The best shape of cluster for the pair-hopping model on the square-octagon lattice at n = 1

Spin-½ electrons move on an infinite two-dimensional lattice with sites A, B, C and D in each cell. Each cell's bonds, with the far end's cell offset in brackets, are of two types:
  α (in squares): A–B, A–D, B–C, C–D
  β (between squares): A–C(1,0), B–D(0,1)
Each site has three bonds.

  H = Σ_bonds [−t T_ij − W P_ij] + Σ_sites (U/2) q_i²,

with T_ij = Σ_σ (c†_iσ c_jσ + h.c.), q_i = n_i − 1 and P_ij = c†_i↑ c†_i↓ c_j↓ c_j↑ + h.c. Here t = 1, W = 1 and U = −2. There is n = 1 electron per site, and e is the ground-state energy per site.

Which of these clusters of six sites gives the highest lower bound on e? Sites are named by position, so B10 is site B of cell (1,0).
  (a) A00 B00 A01 B01 D01 D02
  (b) A00 B00 C00 A10 B10 C10
  (c) A00 B00 C00 A01 D01 C11
  (d) A01 B10 A11 C11 D11 C21
  (e) A00 B00 A01 D01 B10 C10
  (f) A00 B00 C00 A01 C01 D01
  (g) A00 B00 C00 D00 A01 D01
  (h) A00 A10 B10 C10 D10 C20
  (i) A00 B00 C00 D00 D01 C10

Bounds are rounded outwards (lower ones down, upper ones up), and a tiny safety margin can shift even round values. Gaps come from the printed numbers.

Averaging a ground state over the lattice's symmetries keeps its energy and gives equivalent terms equal means. All sites are equivalent. So if a cluster operator h has the same total coefficient, for each type of term, as one cell of H, then 4e = ⟨h⟩, which is at least the lowest level λ of h over all sectors of particle number and Sᶻ. Particle–hole symmetry makes a chemical potential unnecessary. A cluster's means refer to the lowest state of h, or to a mixture if there are several. A cell has four α bonds and two β bonds, so with the sites numbered as listed, equal weights are:
cluster | bonds | shape | weight of a bond (α, β) | of a site
(a) | α 12 34 35, β 25 46 | path | 4/3, 1 | 2/3
(b) | α 12 23 45 56, β 16 | path | 1, 2 | 2/3
(c) | α 12 23 45, β 25 46 | tree | 4/3, 1 | 2/3
(d) | α 35 45, β 14 25 36 | tree | 2, 2/3 | 2/3
(e) | α 12 34 56, β 16 24 | path | 4/3, 1 | 2/3
(f) | α 12 23 46 56, β 26 | tree | 1, 2 | 2/3
(g) | α 12 14 23 34 56, β 26 | 4-ring, two dangling sites | 4/5, 2 | 2/3
(h) | α 23 25 34 45, β 14 26 | 4-ring, two dangling sites | 1, 1 | 2/3
(i) | α 12 14 23 34, β 16 25 | 4-ring, two dangling sites | 1, 1 | 2/3

Upper bounds come from trial states. Uncorrelated sites, filled at random so as to minimize just the on-site terms, have energy −1. A BCS state (on-site pair amplitudes up to 0.37) gives e ≤ −2.3843. Separate strips holding 11/12 of the bonds, in matrix-product states of bond dimension 120, give e ≤ −2.3983. A gap is the distance from a lower bound to −2.3983, relative to the energy −1 + 2.3983 = 1.3983 gained over the uncorrelated sites.

N lists the particle numbers in one optimal mixture, with uncertified probabilities.
cluster | equal weights | optimized weights | gap | N | seconds
(a) | −3.2666 | −3.0650 | 48% | 6 | 0.5
(b) | −3.3735 | −3.0650 | 48% | 6 | 0.3
(c) | −3.0239 | −2.7682 | 26% | 5 (0.006), 6 (0.988), 7 (0.006) | 0.5
(d) | −3.0001 | −2.7684 | 26% | 6 | 0.5
(e) | −3.3851 | −3.3455 | 68% | 6 | 0.2
(f) | −2.8442 | −2.7334 | 24% | 6 | 0.2
(g) | −2.9683 | −2.7171 | 23% | 5 (0.06), 6 (0.88), 7 (0.06) | 0.5
(h) | −2.7766 | −2.6782 | 20% | 5 (0.05), 6 (0.90), 7 (0.05) | 0.2
(i) | −2.8968 | −2.7103 | 22% | 6 | 0.4

Cluster (h) is best either way. Here a cluster with more bonds always gives the better optimized bound. Reweighting helps (b) most, by 0.3085.

The weights of (e) round to
  h = −3.18 T_12 − 0.82(T_34 + T_56)/2 − 2(T_16 + T_24)/2 − 3.72 P_12 − 0.28(P_34 + P_56)/2 − 2(P_16 + P_24)/2 − 2.66(q_1² + q_2²)/2 + 0.09(q_3² + q_5²)/2 − 1.43(q_4² + q_6²)/2.
With 0, 1, 2, … electrons the lowest levels are about −4.00, −6.20, −12.08, −12.33, −12.86, −13.05, −13.382, −13.05, −12.86, −12.33, −12.08, −6.20, −4.00. The proved minimum gives e ≥ −13.3820/4 = −3.3455.

The weights of (i) round to
  h = −1.66 T_12 − 2(T_14 + T_23)/2 − 0.34 T_34 − 2(T_16 + T_25)/2 − 2.24 P_12 − 2.03(P_14 + P_23)/2 + 0.27 P_34 − 2(P_16 + P_25)/2 − 4(q_1² + q_2²)/2 − 0.91(q_3² + q_4²)/2 + 0.91(q_5² + q_6²)/2.
The levels are about −4.00, −5.39, −9.13, −9.77, −10.67, −10.74, −10.841, −10.74, −10.67, −9.77, −9.13, −5.39, −4.00. The proved minimum gives e ≥ −10.8410/4 ≥ −2.7103.

For (h), h is the sum over rows of the coefficient times the average of the operators.
operators | equal share | mean at equal shares (uncertified) | optimized coefficient, rounded
q_i², total −4:
  q_1², q_6² | 1/3 | 0.85 | 0.96
  q_2², q_4² | 1/3 | 0.74 | −5.88
  q_3², q_5² | 1/3 | 0.85 | 0.92
The terms that leave no choice add −4(T_23 + T_25 + T_34 + T_45)/4 − 2(T_14 + T_26)/2 − 4(P_23 + P_25 + P_34 + P_45)/4 − 2(P_14 + P_26)/2.
The levels are about −4.00, −5.57, −8.26, −9.06, −10.51, −10.712, −10.713, −10.712, −10.51, −9.06, −8.26, −5.57, −4.00. The proved minimum gives e ≥ −10.7128/4 = −2.6782. Equal weights let ⟨q_3²⟩ exceed ⟨q_2²⟩ by 0.11, and the optimum brings both to about 0.79.

The gap 0.2799 of (h) splits among the terms of H by the difference of their uncertified means:
term | coefficient per site | mean in the bound | in the best trial state | part of the gap
T_ij on α bonds | −1 | 0.716 | 0.732 | −0.016
T_ij on β bonds | −0.5 | 1.092 | 0.511 | 0.291
q_i² | −1 | 0.790 | 0.826 | −0.036
P_ij on α bonds | −1 | 0.365 | 0.453 | −0.088
P_ij on β bonds | −0.5 | 0.521 | 0.264 | 0.129

Two shapes can share H, each adding its own λ. Pairing (h) with (a), (b), (c), (d), (e), (f), (g) or (i) gains nothing at this precision.

Result: −2.6782 ≤ e ≤ −2.3983, a gap of 20%. The lower bound comes from cluster (h), as worked above.

With U and W set to zero, the optimized bounds become (a) −2.0001, (b) −2.0001, (c) −1.7321, (d) −1.7321, (e) −2.1548, (f) −1.7321, (g) −1.6731, (h) −1.6181 and (i) −1.7072, so the lead is unchanged.